Testing seven moments of two qubits

X, Y, Z are Pauli matrices. Does any state have these means?
  (a) ⟨X₁⟩ = −0.8, ⟨X₂⟩ = −0.6, ⟨Z₂⟩ = 0, ⟨X₁X₂⟩ = 1, ⟨X₁Z₂⟩ = −0.2, ⟨Y₁Y₂⟩ = −0.8, ⟨Z₁Z₂⟩ = 0.8
  (b) ⟨X₁⟩ = 0.1, ⟨X₂⟩ = 0.4, ⟨Z₂⟩ = 0, ⟨X₁X₂⟩ = −0.4, ⟨X₁Z₂⟩ = 0.6, ⟨Y₁Y₂⟩ = −1, ⟨Z₁Z₂⟩ = −0.7
  (c) ⟨X₁⟩ = 0, ⟨X₂⟩ = 0.6, ⟨Z₂⟩ = −0.1, ⟨X₁X₂⟩ = 0.1, ⟨X₁Z₂⟩ = −0.8, ⟨Y₁Y₂⟩ = 0.8, ⟨Z₁Z₂⟩ = 0
  (d) ⟨X₁⟩ = 0.2, ⟨X₂⟩ = 0, ⟨Z₂⟩ = 0, ⟨X₁X₂⟩ = 0.8, ⟨X₁Z₂⟩ = 0.6, ⟨Y₁Y₂⟩ = −1, ⟨Z₁Z₂⟩ = 0.8

(a) For A = x₁ + x₂·X₂ + x₃·X₁X₂ + x₄·Z₁Z₂ + x₅·iX₁Y₂ with real x, every state has ⟨A†A⟩ = xᵀMx ≥ 0. Here Mᵢⱼ is the real part of ⟨Oᵢ†Oⱼ⟩, for the operators O in A:
  M₁₁ = 1; M₁₂ = ⟨X₂⟩; M₁₃ = ⟨X₁X₂⟩; M₁₄ = ⟨Z₁Z₂⟩; M₁₅ = 0
  M₂₂ = 1; M₂₃ = ⟨X₁⟩; M₂₄ = 0; M₂₅ = −⟨X₁Z₂⟩
  M₃₃ = 1; M₃₄ = −⟨Y₁Y₂⟩; M₃₅ = −⟨Z₂⟩
  M₄₄ = 1; M₄₅ = 0
  M₅₅ = 1
With the given numbers, M = [[1, −0.6, 1, 0.8, 0], [−0.6, 1, −0.8, 0, 0.2], [1, −0.8, 1, 0.8, 0], [0.8, 0, 0.8, 1, 0], [0, 0.2, 0, 0, 1]]. No principal 2 × 2 minor is negative. Completing squares,
  5xᵀMx = (1/5)(x₂ + 5x₅)² + (1/5)(4x₁ + 4x₃ + 5x₄)² + (1/5)(3x₁ − 5x₂ + 3x₃)² − (1/5)(x₂ + 5x₃)² + 5x₃².

The squared forms are independent, so a negative coefficient makes xᵀMx negative for some x, and no state has these means. For example, A = X₂ + X₁X₂ − Z₁Z₂ demands 3 + 2⟨X₁⟩ + 2⟨Y₁Y₂⟩ ≥ 0, but 3 + 2·(−0.8) + 2·(−0.8) = −0.2.

(b) With the given numbers, M = [[1, 0.4, −0.4, −0.7, 0], [0.4, 1, 0.1, 0, −0.6], [−0.4, 0.1, 1, 1, 0], [−0.7, 0, 1, 1, 0], [0, −0.6, 0, 0, 1]]. Completing squares,
  10xᵀMx = (2/5)(−3x₂ + 5x₅)² + (1/10)(−7x₁ + 10x₃ + 10x₄)² + (1/160)(20x₁ + 32x₂ + 5x₃)² + (1/4160)(104x₁ + 95x₃)² − (1935/832)x₃².

No state has these means: A = 1 − 2X₁X₂ + 2Z₁Z₂ demands 9 − 4⟨X₁X₂⟩ + 4⟨Z₁Z₂⟩ + 8⟨Y₁Y₂⟩ ≥ 0, but 9 − 4·(−0.4) + 4·(−0.7) + 8·(−1) = −0.2.

(c) With the given numbers, M = [[1, 0.6, 0.1, 0, 0], [0.6, 1, 0, 0, 0.8], [0.1, 0, 1, −0.8, 0.1], [0, 0, −0.8, 1, 0], [0, 0.8, 0.1, 0, 1]]. Completing squares,
  10xᵀMx = (2/5)(−4x₃ + 5x₄)² + (2/5)(3x₁ + 5x₂ + 4x₅)² + (1/90)(5x₁ + 18x₃ + 5x₅)² + (1/26910)(−457x₁ + 299x₅)² − (490/299)x₁².

No state has these means: A = 2 − 3X₂ − X₁X₂ − Z₁Z₂ + 2iX₁Y₂ demands 19 − 12⟨X₂⟩ − 4⟨X₁X₂⟩ − 4⟨Z₁Z₂⟩ + 6⟨X₁⟩ + 12⟨X₁Z₂⟩ − 2⟨Y₁Y₂⟩ + 4⟨Z₂⟩ ≥ 0, but 19 − 12·0.6 − 4·0.1 + 12·(−0.8) − 2·0.8 + 4·(−0.1) = −0.2.

(d) With the given numbers, M = [[1, 0, 0.8, 0.8, 0], [0, 1, 0.2, 0, −0.6], [0.8, 0.2, 1, 1, 0], [0.8, 0, 1, 1, 0], [0, −0.6, 0, 0, 1]]. Completing squares,
  5xᵀMx = (1/5)(−3x₂ + 5x₅)² + (1/80)(16x₂ + 5x₃)² + (1/5)(5x₁ + 4x₃ + 4x₄)² + (9/5)(x₃ + x₄)² − (5/16)x₃².

No state has these means: A = X₂ − 3X₁X₂ + 3Z₁Z₂ + iX₁Y₂ demands 20 − 6⟨X₁⟩ − 2⟨X₁Z₂⟩ + 18⟨Y₁Y₂⟩ + 6⟨Z₂⟩ ≥ 0, but 20 − 6·0.2 − 2·0.6 + 18·(−1) = −0.4.